Local-energy lower bounds in the S sector of charges −2, −3, +3 with masses 4, 1, ∞

Particles 1, 2 and 3 have charges −2, −3, +3 and masses 4, 1, ∞, and move in continuous space. With ħ = 1,
H = p₁²/8 + p₂²/2 − 6/r₁ − 9/r₂ + 6/r₁₂,
where r₁ and r₂ are measured from particle 3.
The S sector has L = 0 and even parity. Its continuum starts at E∞ = −72, the 1s energy of the pair (1, 3). Bound the bottom E₁ of its spectrum from below without knowing any higher level, with gaps relative to the binding energy B = E∞ − E₁.

Bounds and the final range are rounded outwards (lower ends down, upper ends up). Gaps come from the printed numbers.

Barta's inequality. Take φ = exp(−S), which needn't be normalizable. Writing ψ = φf gives ⟨H⟩ = ∫ |φ|² Σᵢ|∇ᵢf|²/(2mᵢ) + ⟨Hφ/φ⟩, so E₁ is at least the infimum of the local energy Hφ/φ = V + Σᵢ(ΔᵢS − |∇ᵢS|²)/(2mᵢ). The poles of the potential V cancel if S's slope in each distance is exactly that pair's reduced mass times its attraction, here 4 × 6, 1 × 9 and −0.8 × 6. That gives S₀ = 24r₁ + 9r₂ − 4.8r₁₂ and, with θᵢ the angle at particle i,
Hφ/φ = −126.9 + 28.8 cos θ₁ + 43.2 cos θ₂.
This is least on a straight line, since a stationary triangle would need all three cosines' coefficients to share a strict sign. With particle 1, 2 or 3 in the middle it is −112.5, −141.3 or −54.9, so E₁ ≥ −141.3. Dropping the repulsion gives −112.5, which is better. From above, 126 Hylleraas terms give E₁ ≤ −77.492, which sets the scale B ≈ 5.492.

Cubic corrections. Take S = S₀ + P/(ℓ² + r₁² + r₂²) with ℓ = 0.3, where the cubic P leaves those slopes unchanged wherever two particles meet. Hφ/φ is concave in P, so the best P solves a convex problem. Its terms were dropped one at a time, always the one least missed on a sample of triangles. The table admits them in the reverse order, and gives the best bound so far:
term added | E₁ ≥ | gap/B
r₁(r₂² − r₁₂²) | −141.3 | 12
r₁₂² | −122.7 | 8.2
r₂³ | −111.5 | 6.2
r₁³ | −105.4 | 5.1
r₂(r₁² − r₁₂²) | −103.4 | 4.7
r₁₂³ | −98 | 3.7
[r₁r₂(r₁ + r₂ − r₁₂) + r₁₂(r₁² + r₂²)/2] | −93.5 | 2.9
r₂² | −91.7 | 2.6
r₁² | −91.6 | 2.6
r₁₂(r₁² − r₂²) | −91.3 | 2.5
With all the terms, ℓ = 0.05 gives −94.9, ℓ = 0.1 gives −92.8 and ℓ = 0.8 gives −99.4.

Certificates. Clearing denominators turns Hφ/φ − E into a polynomial of degree 11, and its Bernstein coefficients are checked to be nonnegative on boxes of size and shape that cover all triangles, however large. With P's coefficients rounded, which can cost a little,
P = 0.45r₁₂² − 2.9r₁(r₂² − r₁₂²) proves E₁ ≥ −123.3;
P = 1.1r₁₂² − 4.1r₁³ − 3.4r₂³ − 1.7r₁(r₂² − r₁₂²) proves E₁ ≥ −106.2;
P = 0.424r₂² + 0.973r₁₂² − 10.3r₁³ − 7.13r₂³ − 4.19r₁₂³ − 5.8r₁(r₂² − r₁₂²) − 5.9r₂(r₁² − r₁₂²) + 6.13[r₁r₂(r₁ + r₂ − r₁₂) + r₁₂(r₁² + r₂²)/2] proves E₁ ≥ −91.7. On a few triangles, the local energy of S₀ compares as follows with that for the last P, whose three parts use the unrounded slopes:
r₁, r₂, r₁₂ | Hφ/φ for S₀ | S's three slopes | V | terms linear in S | quadratic term | Hφ/φ
0.1, 0.2, 0.2 | −82 | 22.4, 6.09, −0.364 | −75.0 | 73.5 | −78.9 | −80.4
0.1, 0.2, 0.3 | −55 | 23.4, 7.41, −0.949 | −85 | 79 | −84 | −90
0.1, 0.5, 0.4 | −113 | 23.5, 1.66, 1.15 | −63 | 62 | −66 | −67
0.1, 0.5, 0.6 | −55 | 24.8, 3.48, −0.889 | −68 | 64 | −75 | −79
0.2, 0.1, 0.1 | −141 | 17.3, 8.81, −1.59 | −60 | 93 | −85 | −52
0.3, 0.4, 0.5 | −75 | 18.9, 4.65, 0.968 | −31 | 17 | −62 | −76
0.4, 0.5, 0.1 | −113 | 18.7, 5.06, −2.49 | 27 | −6 | −60 | −39
0.5, 0.2, 0.4 | −114 | 12.8, 9.89, 1.27 | −42 | 56 | −70 | −56

What holds the cubic bound down at ℓ = 0.3. The dual optimum (uncertified) is a distribution over the triangles where Hφ/φ is least. Each row merges nearby triangles and shows the heaviest:
weight | r₁, r₂, r₁₂
49% | 0.119, 0.241, 0.326
24% | ≈ 0, 0.193, 0.193 (flat)
11% | 0.0476, 0.0476, ≈ 0 (flat)
8% | infinitely large, as 1.00 : 1.00 : ≈ 0 (flat)
5% | infinitely large, as 1.00 : ≈ 0 : 1.00 (flat)
2% | infinitely large, as 0.92 : 0.30 : 1.00
1% | all others

Higher degrees. Take S = S₀ + P/(ℓ² + r₁² + r₂²)ⁿ, with P of degree 2n + 1 and ℓ from a coarse scan:
n | coefficients | ℓ | E₁ ≥ | gap/B | seconds
1 | 10 | 0.3 | −91.3 | 2.5 | 0.6
2 | 40 | 0.2 | −78.88 | 0.25 | 5
3 | 98 | 0.1 | −77.733 | 0.044 | 30
So −77.733 ≤ E₁ ≤ −77.492. The binding energy lies between 5.492 and 5.733.